Ground-space overlaps and the gap of a 4-state chain with a matrix-product ground state

On an infinite chain with the states |0⟩, |1⟩, |2⟩, |3⟩, Ω has amplitudes ⋯A(s₁)A(s₂)⋯, where
A(0) = [[1,0], [0,2]]
A(1) = [[1,−1], [0,0]]
A(2) = [[0,1], [1,0]]
A(3) = [[1,1], [1,0]]
In H = Σhᵢ, each h projects 2 adjacent sites on the kernel of their density matrix in Ω. Bound the bulk gap Δ.

All bounds are rounded outwards (lower ones down, upper ones up). Percentages come from the printed bounds.

The entries of A(s₁)A(s₂) give the 2-site states that occur in Ω:
(1,1): |00⟩ + |01⟩ + |03⟩ + |10⟩ + |11⟩ − |12⟩ + |22⟩ + |23⟩ + |30⟩ + |31⟩ + |32⟩ + 2|33⟩
(1,2): −|01⟩ + |02⟩ + |03⟩ − 2|10⟩ − |11⟩ + |12⟩ + |13⟩ + 2|20⟩ + 2|30⟩ − |31⟩ + |32⟩ + |33⟩
(2,1): 2|02⟩ + 2|03⟩ + |20⟩ + |21⟩ + |23⟩ + |30⟩ + |31⟩ + |33⟩
(2,2): 4|00⟩ − |21⟩ + |22⟩ + |23⟩ − |31⟩ + |32⟩ + |33⟩
They span 4 of 16 dimensions. Products of length 1 span all 2×2 matrices and 2 sites have exactly 4 zero-energy states. So on any longer stretch those differ only by their end indices, and Ω is the infinite chain's only one.

Lower bounds. Let εₘ be the least nonzero level of m consecutive terms with open ends. Terms more than 1 apart commute, so their products are ≥ 0, and ‖h‖ ≤ 1. Squaring the block and adding its translates, as Knabe did, then gives Δ ≥ (mεₘ − 1)/(m − 1), which no length below makes positive. A semidefinite program also finds a γ for which H² − γH splits into positive m-term pieces and positive distant products, so Δ ≥ γ.
m | largest matrix | εₘ ≥ | unknowns in the program | γ | seconds
2 | 64 | 0.3450 | 78 | 0.0172 | 0.04
3 | 256 | 0.2040 | 1830 | 0.0391 | 3
4 | 1024 | 0.1402 | – | not run | 0.9

The transfer map E(X) = ΣA(s)XA(s)ᵀ is [[3,0,0,3], [1,2,2,0], [1,2,2,0], [2,0,0,4]] on X₁₁,X₁₂,X₂₁,X₂₂. From x(x − 1)(x − 4)(x − 6) = 0 its top eigenvalue is λ = 6, with left eigenvector L = diag(2, 3) and right R = [[2,1], [1,2]]. The next in modulus is 4, so the correlation length is 2.47.

Inner products of n-site ground states are entries of Eⁿ:
E²: [[15,0,0,21], [7,8,8,3], [7,8,8,3], [14,0,0,22]]
E³: [[87,0,0,129], [43,32,32,33], [43,32,32,33], [86,0,0,130]]
E⁴: [[519,0,0,777], [259,128,128,261], [259,128,128,261], [518,0,0,778]]
E⁵: [[3111,0,0,4665], [1555,512,512,1821], [1555,512,512,1821], [3110,0,0,4666]]
They fix δ = ‖G_XY G_YZ − G_XYZ‖, where G projects on the zero-energy states of adjacent stretches X, Y, Z. Following Fannes, Nachtergaele and Werner, cover the chain by blocks XY of m terms, s = |X| = |Z| sites apart. Each is at least εₘ(1 − G), and those projectors add up to an operator with gap at least 1 − 2δ. Averaging over the s placements gives Δ ≥ (s/m)εₘ(1 − 2δ):
2+1+2 sites: δ ≤ 0.762, no bound
2+2+2 sites: δ ≤ 0.506, no bound
3+2+3 sites: δ ≤ 0.547, no bound
Longer blocks need no diagonalization, as H_XYZ ≥ (H_XY + H_YZ)/2 has at least (1 − δ)/2 times the gap of its parts. On 2+3+2 sites δ ≤ 0.353, so ε₆ ≥ 0.0453. Then 4+3+4 sites have δ ≤ 0.386, so Δ ≥ (4/6)·0.0453·0.228 ≥ 0.00688.
Nachtergaele's martingale method instead sorts an excitation by the leftmost site Z at which it leaves the ground space. If YZ has n sites and m terms, X is infinite and δ√n < 1, then Δ ≥ εₘ(1 − δ√n)²/m:
∞+2+1 sites: δ ≤ 0.41, δ√3 ≤ 0.711, Δ ≥ 0.3450·0.289²/2 ≥ 0.0144
∞+3+1 sites: δ ≤ 0.28, δ√4 ≤ 0.56, Δ ≥ 0.2040·0.44²/3 ≥ 0.0131
∞+4+1 sites: δ ≤ 0.192, δ√5 ≤ 0.43, Δ ≥ 0.1402·0.57²/4 ≥ 0.0113

One site has density matrix [[14,1,4,6], [1,2,−1,0], [4,−1,5,6], [6,0,6,9]]/30. A single mode Σₓe^(ikx)(Oₓ − ⟨O⟩)Ω is orthogonal to Ω, so Δ is at most its energy f/S, where f and S are the Fourier sums over all x of ⟨O₀†HOₓ⟩ and of the connected Cₓ = ⟨O₀†Oₓ⟩. The 9 best distinct bounds from the |s⟩⟨t|, with k the best multiple of π/2 or π/3 for each O:
O | ⟨O⟩ | C₀, C₁, C₂ | f | k | S | Δ ≤
|0⟩⟨0| | 7/15 | 56/225, 3/50, 1/100 | 0.2756 + 0.05342 cos k | 0 | 442/1125 | 0.838
|0⟩⟨1| | 1/30 | 59/900, 7/450, 1/225 | 0.0705 + 0.00959 cos k | 0 | 181/1500 | 0.664
|0⟩⟨2| | 2/15 | 67/450, 17/450, 41/1350 | 0.1338 + 0.001409 cos k | 0 | 101/250 | 0.335
|0⟩⟨3| | 1/5 | 13/50, 13/300, 239/5400 | 0.275 − 0.00755 cos k | 0 | 0.613 | 0.437
|1⟩⟨1| | 1/15 | 14/225, 1/150, 1/900 | 0.0768 − 0.0139 cos k | 0 | 88/1125 | 0.805
|2⟩⟨0| | 2/15 | 101/225, 17/450, 41/1350 | 52/75 − 0.0240 cos k | 0 | 88/125 | 0.951
|3⟩⟨0| | 1/5 | 32/75, 13/300, 239/5400 | 0.515 − 0.0373 cos k | 0 | 877/1125 | 0.613
|3⟩⟨2| | 1/5 | 19/150, 1/600, 43/10800 | 0.1719 − 0.01925 cos k | 0 | 172/1125 | 0.999
|3⟩⟨3| | 3/10 | 21/100, 17/450, 47/2700 | 0.2526 + 0.003787 cos k | 0 | 571/1500 | 0.674
Optimizing a plane wave of one tensor that replaces the A's on 1, 2, 3, 4 sites (12, 48, 192, 768 parameters, 2 s) gives Δ ≤ 0.0525, 0.0519, 0.0517, 0.0515 at k = 0.

So 0.0391 ≤ Δ ≤ 0.0515, a width of 24% of the upper bound. Overlapping blocks reach 13% of the upper bound, and the martingale method 28%.